Proving the ground-state spin of a seven-site cluster with nine bonds as a hopping varies

The seven sites have one orbital each, and the nine bonds are 1–2–…–7, 1–4, 2–5 and 5–7. The Hamiltonian is H = −t Σ hᵢⱼ + U Σ nᵢ↑nᵢ↓, where hᵢⱼ = Σσ (c†ᵢσ cⱼσ + h.c.) hops along a bond. Here t = 1 and U = 8, so energies are in units of t.

Let H(λ) be this Hamiltonian with the hopping on 1–2, 1–4, 2–3 and 3–4 multiplied by λ. E(S) is the finite model's lowest energy with nine electrons and total spin S. Which spin is lowest at each point of 1.6 ≤ λ ≤ 2.4?

Lower bounds are rounded down, intervals where the spin is proved are rounded inwards, and those that contain a crossing outwards. Percentages come from the printed intervals.

Values on a grid prove nothing in between, but each E is a minimum of functions linear in λ, and so is concave. It therefore lies above the chord through any two lower bounds, between their points, and below the straight line ⟨H(λ)⟩ of any one trial state, whose slope is that state's hopping energy on the scaled bonds per unit λ. The lower bounds below come from verified Cholesky factorizations (the numbers of multiplets are 490 for S = 1/2 and 224 for S = 3/2; 0.3 s in all), and the lines from the lowest state at each point, rounded upwards.

λ | E(1/2) ≥ | line above E(1/2) | E(3/2) ≥ | line above E(3/2) | other spins ≥
1.6 | 9.4432 | 14.4003 − 3.0981λ | 9.3170 | 14.1954 − 3.0489λ | 10.5821
2 | 8.1146 | 15.2629 − 3.5741λ | 8.0523 | 14.5817 − 3.2646λ | 9.8142
2.2 | 7.3933 | 15.3934 − 3.6363λ | 7.3905 | 14.7631 − 3.3511λ | 9.4269
2.4 | 6.6610 | 15.5038 − 3.6844λ | 6.7126 | 14.9342 − 3.4256λ | 9.0381

The lines above E(3/2) from λ = 1.6 and 2 meet at λ ≈ 1.7909, at a height of 8.7351. The nearest rival chord, under E(1/2), is at 8.8091 there and clears both ends too, so S = 3/2 on that whole interval. Between λ = 2.2 and 2.4, the chord under E(1/2) minus the line 14.7631 − 3.3511λ above E(3/2) goes from 0.00262 to −0.05946, which gives S = 3/2 from 2.2 up to 2.2084. Between λ = 2.4 and 2.2, the chord under E(3/2) minus the line 15.5038 − 3.6844λ above E(1/2) goes from 0.05136 to −0.00762, which gives S = 1/2 from 2.4 down to 2.226. The points were chosen one at a time, each near the middle of a long stretch that was still open. Using every interval's chords and the lines from its two ends, they decide this much:

point added | proved | share of the range left open
1.6 and 2.4 | S = 3/2 on (1.6, 1.893); S = 1/2 on (2.281, 2.4) | 49%
2 | S = 3/2 on (1.6, 2.168); S = 1/2 on (2.247, 2.4) | 9.9%
2.2 | S = 3/2 on (1.6, 2.2084); S = 1/2 on (2.2124, 2.4) | 0.50%

The quartet and the doublet cross somewhere in 2.2084 ≤ λ ≤ 2.2124. At λ = 2.2 their lines' slopes are −3.3511 and −3.6363, so raising λ favours the doublet.